Four particles on a line with contact forces, of masses 3, 2, 3 and 2

In the 1D continuum (ħ = 1), four particles with masses 3, 2, 3 and 2 have
H = p₁²/6 + p₂²/4 + p₃²/6 + p₄²/4 − 4δ(x₁₃) − δ(x₁₄) − 2δ(x₂₃) − 2δ(x₃₄).
E is the bottom of the spectrum at zero total momentum, with no exchange symmetry imposed. Here xᵢⱼ = xᵢ − xⱼ.

Final and intermediate bounds are rounded outwards (lower ones down, upper ones up). Percentage gaps come from the printed bounds.

1. Pairs. If the momentum k is conjugate to a separation x, the lowest level of ak² − gδ(x) is −g²/(4a). A sum of such terms is at least the sum of their minima, and repulsions can be dropped. If each particle splits its kinetic energy equally among its attractive pairs, they get a = 5/36, 5/24, 11/36, 13/72, and E ≥ −(16/(5/36) + 1/(5/24) + 4/(11/36) + 4/(13/72))/4 = −5550/143 ≥ −38.82.

2. Local energy. The kinks of ψ = exp(−1.2(5|x₁₃| + |x₁₄| + 2|x₂₃| + 2|x₃₄|)) cancel every δ. With the particles in a given order, ψ decays along each gap at a rate that sums the coefficients across it. Let Q = Σ (change of rate at a particle)²/(its mass). With rates in units of 1.2, Hψ/ψ = −0.72Q. Up to symmetry the orders are
1234: rates 6, 8, 3; Q = 6²/3 + 2²/2 + 5²/3 + 3²/2 = 161/6
1243: rates 6, 8, 9; Q = 6²/3 + 2²/2 + 1²/2 + 9²/3 = 83/2
1324: rates 6, 5, 3; Q = 6²/3 + 1²/3 + 2²/2 + 3²/2 = 113/6
1342: rates 6, 5, 2; Q = 6²/3 + 1²/3 + 3²/2 + 2²/2 = 113/6
1423: rates 6, 7, 9; Q = 6²/3 + 1²/2 + 2²/2 + 9²/3 = 83/2
1432: rates 6, 7, 2; Q = 6²/3 + 1²/2 + 5²/3 + 2²/2 = 137/6
2134: rates 2, 8, 3; Q = 2²/2 + 6²/3 + 5²/3 + 3²/2 = 161/6
2143: rates 2, 8, 9; Q = 2²/2 + 6²/3 + 1²/2 + 9²/3 = 83/2
2314: rates 2, 7, 3; Q = 2²/2 + 5²/3 + 4²/3 + 3²/2 = 121/6
2413: rates 2, 5, 9; Q = 2²/2 + 3²/2 + 4²/3 + 9²/3 = 233/6
3124: rates 9, 5, 3; Q = 9²/3 + 4²/3 + 2²/2 + 3²/2 = 233/6
3214: rates 9, 7, 3; Q = 9²/3 + 2²/2 + 4²/3 + 3²/2 = 233/6
By Barta's inequality a worst order, 1243, gives E ≥ −0.72·(83/2) = −29.88.

3. The same ψ as a trial state. An order's weight is its relative multiplicity (1 unless marked) over the product of its rates:
Σ weights = 1/144 + 1/432 + 1/90 + 1/60 + 1/378 + 1/84 + 1/48 + 1/144 + 1/42 + 1/90 + 1/135 + 1/189 = 8/63 ≤ 0.12699,
Σ weights·Q = (161/6)/144 + (83/2)/432 + (113/6)/90 + (113/6)/60 + (83/2)/378 + (137/6)/84 + (161/6)/48 + (83/2)/144 + (121/6)/42 + (233/6)/90 + (233/6)/135 + (233/6)/189 = 650/189 ≥ 3.4391,
so E ≤ −0.72·3.4391/0.12699 = −8092/415 ≤ −19.49.

Result: −29.88 ≤ E ≤ −19.49. Relative to the trial state's total binding, 19.49, the gaps are 99.2% (equal shares) and 53.3% (local energy). Orders equivalent to 1243 hold 1.8% of ψ², and those equivalent to 2314, with the largest weight, hold 18.75%.

The same argument bounds each pair of fragments. Their largest Q add up to one of these values, each shown for one split:
234 and 1: 2²/2 + 2²/2 + 4²/3 = 28/3
134 and 2: 6²/3 + 1²/2 + 7²/3 = 173/6
124 and 3: 1²/3 + 1²/2 = 5/6
123 and 4: 5²/3 + 2²/2 + 7²/3 = 80/3
34 and 12: 2²/3 + 2²/2 = 10/3
24 and 13: 5²/3 + 5²/3 = 50/3
23 and 14: 2²/2 + 2²/3 + 1²/3 + 1²/2 = 25/6
So the break-up threshold is at least −0.72·(173/6) = −20.76, which is too low for −19.49 to prove binding.

Second case. Four particles with masses 3, 3, 2 and 2 have
H = p₁²/6 + p₂²/6 + p₃²/4 + p₄²/4 − 2δ(x₁₂) − 2δ(x₁₃) − 3δ(x₁₄) − 4δ(x₂₃) − 2δ(x₂₄) − 6δ(x₃₄).

1. Pairs. If each particle splits its kinetic energy equally among its pairs, they get a = 1/9, 5/36, 5/36, 5/36, 5/36, 1/6, and E ≥ −(4/(1/9) + 2·4/(5/36) + 9/(5/36) + 16/(5/36) + 36/(1/6))/4 = −122.4.

2. Local energy. The kinks of ψ = exp(−0.6(5|x₁₂| + 4|x₁₃| + 6|x₁₄| + 8|x₂₃| + 4|x₂₄| + 10|x₃₄|)) cancel every δ. With rates in units of 0.6, Hψ/ψ = −0.18Q. Up to symmetry the orders are
1234: rates 15, 22, 20; Q = 15²/3 + 7²/3 + 2²/2 + 20²/2 = 880/3
1243: rates 15, 22, 22; Q = 15²/3 + 7²/3 + 22²/2 = 1000/3
1324: rates 15, 29, 20; Q = 15²/3 + 14²/2 + 9²/3 + 20²/2 = 400
1342: rates 15, 29, 17; Q = 15²/3 + 14²/2 + 12²/2 + 17²/3 = 1024/3
1423: rates 15, 23, 22; Q = 15²/3 + 8²/2 + 1²/3 + 22²/2 = 1048/3
1432: rates 15, 23, 17; Q = 15²/3 + 8²/2 + 6²/2 + 17²/3 = 664/3
2134: rates 17, 22, 20; Q = 17²/3 + 5²/3 + 2²/2 + 20²/2 = 920/3
2143: rates 17, 22, 22; Q = 17²/3 + 5²/3 + 22²/2 = 1040/3
2314: rates 17, 23, 20; Q = 17²/3 + 6²/2 + 3²/3 + 20²/2 = 952/3
2413: rates 17, 29, 22; Q = 17²/3 + 12²/2 + 7²/3 + 22²/2 = 1280/3
3124: rates 22, 29, 20; Q = 22²/2 + 7²/3 + 9²/3 + 20²/2 = 1456/3
3214: rates 22, 23, 20; Q = 22²/2 + 1²/3 + 3²/3 + 20²/2 = 1336/3
By Barta's inequality the worst order, 3124, gives E ≥ −0.18·(1456/3) = −87.36.

3. The same ψ as a trial state.
Σ weights = 1/6600 + 1/7260 + 1/8700 + 1/7395 + 1/7590 + 1/5865 + 1/7480 + 1/8228 + 1/7820 + 1/10846 + 1/12760 + 1/10120 ≤ 0.0014942,
Σ weights·Q = (880/3)/6600 + (1000/3)/7260 + 400/8700 + (1024/3)/7395 + (1048/3)/7590 + (664/3)/5865 + (920/3)/7480 + (1040/3)/8228 + (952/3)/7820 + (1280/3)/10846 + (1456/3)/12760 + (1336/3)/10120 ≥ 0.51134,
so E ≤ −0.18·0.51134/0.0014942 ≤ −61.59.

Result: −87.36 ≤ E ≤ −61.59. Relative to the trial state's total binding, 61.59, the gaps are 98.7% (equal shares) and 41.8% (local energy). Orders equivalent to 3124 hold 5.2% of ψ², and those equivalent to 1432, with the largest weight, hold 11.4%.

The same argument bounds each pair of fragments. Their largest Q add up to one of these values, each shown for one split:
234 and 1: 18²/2 + 4²/3 + 14²/2 = 796/3
134 and 2: 14²/2 + 2²/3 + 16²/2 = 682/3
124 and 3: 11²/3 + 1²/3 + 10²/2 = 272/3
123 and 4: 13²/3 + 1²/3 + 12²/2 = 386/3
34 and 12: 10²/2 + 10²/2 + 5²/3 + 5²/3 = 350/3
24 and 13: 4²/3 + 4²/2 + 4²/3 + 4²/2 = 80/3
23 and 14: 8²/3 + 8²/2 + 6²/3 + 6²/2 = 250/3
So the break-up threshold is at least −0.18·(796/3) = −47.76, and the cluster is bound by at least 13.83.